Temple and Schur bounds for Mn₄ as a centred triangle

Site 1 is Mn⁴⁺ (s = 3/2); sites 2, 3, 4 are Mn³⁺ (s = 2). H = Σ J Sᵢ·Sⱼ over 6 bonds (model values, cm⁻¹):
J = 24 on 1–4
J = 20 on 1–2
J = 16 on 1–3
J = −4 on 2–3, 2–4, 3–4
Bound E(S), the lowest energy of total spin S, and find the ground state's spin.

Bounds are rounded outwards (lower ones down, upper ones up), and the squared elements w and the terms of Schur's sum are rounded up. Errors and differences come from the printed numbers.

With S(…) summing spins, H is H₀ = −4 S₂·S₄ − 4 S(2,4)·S₃ + 20 S₁·S(2,3,4) plus V = −4 S₁·S₃ + 4 S₁·S₄. If S(2,4) and S(2,3,4) have spins a and b, H₀ has Kambe's levels ε = −12 b(b+1) + 10 S(S+1) − 1.5. Piece by piece,
  −4 S₁·S₃ ≥ −4×(3/2)×2 = −12
  4 S₁·S₄ ≥ −4×(3/2)×(2 + 1) = −18
So V ≥ −12 − 18 = −30.

By Weyl, a sector's nth level is at least its nth ε − 30; ρ is this bound for n = 2. Its first Kambe state has ⟨H⟩ = η ≥ E, where each bond of V adds J × projection factors × the dot product of the groups it joins. V's squared elements w to other states follow from 6j symbols, and only nonzero ones are listed. Temple gives E ≥ η − Σw/(ρ − η) if η < ρ. The Schur complement gives E ≥ L if L < ρ and Σ w/(ε − 30 − L) ≤ η − L.

S = 9/2, 10 multiplets: (a, b) = (4, 6) at ε = −258, (3, 5) at −114, (4, 5) at −114, (2, 4) at 6, …
  η = −258 − 4×(1/3)×(−21/2) + 4×(1/3)×(−21/2) = −258, and ρ = −144.
  To (3, 5) at −114: w = 4²×117/88 < 21.28
  To (4, 5) at −114: w = (−2×4 − 4)²×39/88 < 63.82
  Temple: E ≥ −258 − 85.1/114 ≥ −258.747.
  Schur: L = −258.742 works, as 21.28/114.742 + 63.82/114.742 ≤ 0.1855 + 0.5563 = 0.7418 ≤ 0.742.

S = 7/2, 14 multiplets: (a, b) = (3, 5) at ε = −204, (4, 5) at −204, (2, 4) at −84, (3, 4) at −84, …
  η = −204 − 4×(2/5)×(−9) + 4×(3/10)×(−9) = −200.4. The lowest ε is degenerate, so Weyl's E ≥ −234 stands.

Diagonalization certifies −258.59226 ≤ E(9/2) ≤ −258.59225. Errors from that upper end, relative to η − E ≈ −258 + 258.59225 = 0.59225, with Schur and Ritz keeping the lowest Kambe states exactly:
  Weyl: ≥ −288 (4965%)
  Temple: ≥ −258.747 (26%)
  1 state: ≥ −258.742 (25%), ≤ −258 (100%)
  3 states: ≥ −258.59271 (0.078%), ≤ −258.5886 (0.62%)
  6 states: ≥ −258.59226 (<0.01%), ≤ −258.59224 (<0.01%)

For other spins Weyl gives E(5/2) ≥ −184 from (2, 4), E(11/2) ≥ −178 from (4, 6), E(3/2) ≥ −138 from (1, 3), and no less for the rest. So S = 9/2 is lowest, by between −234 + 258.59225 = 24.59225 and −200.4 + 258.59226 = 58.19226 cm⁻¹.